Smearing bounds for a quantum plasma of two species

Point charges Z fill space on a rigid background of charge density −3/(4πr_s³), with Coulomb forces, in Hartree units. We bound the ground-state energy per particle, ε, at r_s = 0.06, 0.3, 3 and 15.

Species | Fixed share | Z | Mass | Statistics
A | 0.1 | 4 | 1 | Fermi, two flavours
B | 0.9 | 5 | 3 | Bose

Bounds are rounded outwards (lower ones down, upper ones up), and each species' trial energy is rounded up. Gaps come from the printed numbers.

Following Lieb and Narnhofer, smear each charge over a radius R, with a share Q(y) of it within yR. By Newton's theorem that lowers the repulsion, and with the self-energies Z²α/R added the electrostatic energy is positive. Here α = (1 + ∫₀¹Q²/y² dy)/2. The background costs ZβR²/(2r_s³) more, with β = ∫₀¹y² dQ. The best R = r_s∛(Zα/β) bounds the potential energy by −cZ^(5/3)/r_s, where c = (3/2)∛(α²β).

(a) The density ∝ y³(1 + 2y)(1 − y) has Q = (14/5)y⁶ + (12/5)y⁷ − (21/5)y⁸, so Q²/y² = (196/25)y¹⁰ + (336/25)y¹¹ − (444/25)y¹² − (504/25)y¹³ + (441/25)y¹⁴. Then 2α = 1 + 196/275 + 28/25 − 444/325 − 36/25 + 147/125 = 21496/17875, and β = 21/10 + 28/15 − 84/25 = 91/150. So ∛(α/β) = 0.9970 and c ≤ 0.9047.

(b) The density ∝ y²(1 − y⁶) has Q = (11/6)y⁵ − (5/6)y¹¹, so Q²/y² = (121/36)y⁸ − (55/18)y¹⁴ + (25/36)y²⁰. Then 2α = 1 + 121/324 − 11/54 + 25/756 = 682/567, and β = 55/42 − 55/78 = 55/91. So ∛(α/β) = 0.9984 and c ≤ 0.9037.

(c) The density ∝ y(1 + 2y³)(1 − y²) has Q = (63/37)y⁴ − (42/37)y⁶ + (72/37)y⁷ − (56/37)y⁹, so Q²/y² = (3969/1369)y⁶ − (5292/1369)y⁸ + (9072/1369)y⁹ + (1764/1369)y¹⁰ − (13104/1369)y¹¹ + (5184/1369)y¹² + (4704/1369)y¹³ − (8064/1369)y¹⁴ + (3136/1369)y¹⁶. Then 2α = 1 + 567/1369 − 588/1369 + 4536/6845 + 1764/15059 − 1092/1369 + 5184/17797 + 336/1369 − 2688/6845 + 3136/23273 = 20726748/16640195, and β = 42/37 − 63/74 + 56/37 − 504/407 = 455/814. So ∛(α/β) = 1.037 and c ≤ 0.9012.

The uniform ball has α = β = 3/5 and c = 9/10, the best of these. Here ⟨Z^(5/3)⟩ = 0.1 × 10.079 + 0.9 × 14.620 = 14.166, which one radius for all would raise to ∛(⟨Z²⟩²⟨Z⟩) = ∛(24.1² × 4.9) = 14.171. Ideal Fermi seas bound the kinetic energy by (0.1 × 0.082517)/r_s² = 0.0082517/r_s². From above, fermions take the best of a Fermi sea, a polarized one and a polarized determinant of Gaussians on a bcc lattice while bosons take a Bogoliubov state or a bcc crystal of Gaussians. The species are either mixed but independent, or apart in neutral domains, and the table has each one's energy per particle.

r_s | 0.06 | 0.3 | 3 | 15
ε ≥, uniform balls of one radius | −210.3 | −42.43 | −4.251 | −0.8503
ε ≥, (a) | −211.4 | −42.63 | −4.272 | −0.8544
ε ≥, (b) | −211.1 | −42.59 | −4.267 | −0.8535
ε ≥, (c) | −210.5 | −42.47 | −4.255 | −0.8511
ε ≥, uniform balls with R ∝ ∛Z | −210.2 | −42.41 | −4.249 | −0.8500
A mixed | −10.4 (sea) | −7.86 (crystal) | −1.140 (crystal) | −0.2463 (crystal)
B mixed | −88.4 (crystal) | −31.13 (crystal) | −3.886 (crystal) | −0.8168 (crystal)
ε ≤, mixed | −80.6 | −28.80 | −3.611 | −0.7597
A apart | 44.9 (sea) | −11.80 (crystal) | −2.430 (crystal) | −0.5503 (crystal)
B apart | −89.2 (crystal) | −31.85 (crystal) | −3.993 (crystal) | −0.8399 (crystal)
ε ≤, apart | −75.7 | −29.84 | −3.836 | −0.8109
best gap/(0.9⟨Z^(5/3)⟩/r_s) | 61% | 30% | 9.7% | 4.6%